Thermal correlation of the spin-½ Heisenberg antiferromagnet on the CdSO₄ net with two types of bond at T = 8

The infinite CdSO₄ net has sites A and B in each cell (x,y,z). With a bare letter meaning cell 0, the bonds of type 1 are the translates of A–B and A–B(0,0,−1); those of type 2 are the translates of A–A(0,1,0) and B–B(1,0,0). Each site has Pauli matrices σ = (X, Y, Z), and H is the sum of σᵢ·σⱼ over bonds of type 1 and (1/2) σᵢ·σⱼ over bonds of type 2. Bound ⟨Z₁Z₂⟩, where spin 1 is on A and spin 2 is on B, in any equilibrium state at temperature T = 8 that has all of H's symmetries.

Bounds are rounded outwards (lower ones down, upper ones up), unless marked "about". Gaps come from the printed numbers.

In equilibrium no local operator a can lower the free energy, which gives the energy–entropy balance ⟨a†[H,a]⟩/T ≥ ⟨a†a⟩ ln(⟨a†a⟩/⟨aa†⟩). The right side is convex, and so at least its tangent (1 + t)⟨a†a⟩ − c⟨aa†⟩ whenever c ≥ eᵗ.

Number the nearby sites 3 = B(0,0,−1), 4 = A(0,1,0), 5 = A(0,−1,0), 6 = A(0,0,1), 7 = B(1,0,0), 8 = B(−1,0,0). Then [H, Z₁] = −2iY₁X₂ + 2iX₁Y₂ − 2iY₁X₃ + 2iX₁Y₃ − iY₁X₄ − iY₁X₅ + iX₁Y₄ + iX₁Y₅, and so on. Symmetry, with complex conjugation, reduces the averages needed below to m₁ = ⟨Z₁Z₂⟩, m₂ = ⟨Z₁Z₄⟩, m₃ = ⟨Z₂Z₃⟩ and m₄ = ⟨Z₂Z₄⟩. Each inequality is scaled to whole numbers.

For a lower bound:
a = X₂ − X₁ − iY₁Z₂ + iZ₁Y₂ has ⟨a†a⟩ = 4 − 12m₁, ⟨aa†⟩ = 4 + 4m₁ and ⟨a†[H,a]⟩ = 16 − 72m₁ − 24m₂ + 24m₃ + 24m₄, and with t = 3/2, c = 9/2 gives 10 + 39m₁ − 3m₂ + 3m₃ + 3m₄ ≥ 0.
The positive operator (1 − X₂X₄)(1 − Y₂Y₄) gives 1 − 3m₄ ≥ 0.
The positive operator (1 − X₂X₃)(1 − Y₂Y₃) gives 1 − 3m₃ ≥ 0.
Added with weights 1, 1, 1, these make 12 + 39m₁ − 3m₂ ≥ 0. As no m exceeds 1 in size, m₁ ≥ −5/13, about −0.385.

For an upper bound:
a = X₁X₂ + Y₁Y₂ + Z₁Z₂ has ⟨a†a⟩ = 3 − 6m₁, ⟨aa†⟩ = 3 − 6m₁ and ⟨a†[H,a]⟩ = −24m₁ − 24m₂ + 24m₃ + 24m₄, and with t = 0, c = 1 gives −m₁ − m₂ + m₃ + m₄ ≥ 0.
a = X₂ − X₁ + iY₁Z₂ − iZ₁Y₂ has ⟨a†a⟩ = 4 + 4m₁, ⟨aa†⟩ = 4 − 12m₁ and ⟨a†[H,a]⟩ = −16 − 40m₁ − 24m₂ − 8m₃ − 8m₄, and with t = 1/4, c = 9/7 gives −13 − 178m₁ − 21m₂ − 7m₃ − 7m₄ ≥ 0.
Added with weights 5, 1, these make −13 − 183m₁ − 26m₂ − 2m₃ − 2m₄ ≥ 0. As no m exceeds 1 in size, m₁ ≤ 17/183, about 0.093.

Imposing this for every a on k connected sites, at 12 equally spaced t up to ±0.6875, with stationarity and positive density matrices on k + 1 sites, is a semidefinite program. Gaps are relative to the size of a 14-site cluster's uncertified −0.13.
k | shapes of k sites | unknown averages | m₁ ≥ | m₁ ≤ | gap | time
1 | 1 | 2 | −1.000 | 0.334 | 1026% | 0.08 s
2 | 2 | 5 | −0.305 | −0.067 | 183% | 0.1 s
3 | 3 | 46 | −0.210 | −0.094 | 89% | 2 s

At k = 3, the range is [−0.667, 0.334] without the balance inequalities, [−0.623, −0.089] with only the negative t, [−0.211, −0.079] with only the positive t, and [−0.221, −0.093] with four t up to ±0.5625. Leaving out stationarity changes neither end by as much as 0.001. At other temperatures, with the t spaced to suit, it is [−0.035, −0.029] at T = 32, [−0.079, −0.056] at T = 16, [−0.546, −0.111] at T = 4 and [−0.657, −0.075] at T = 2.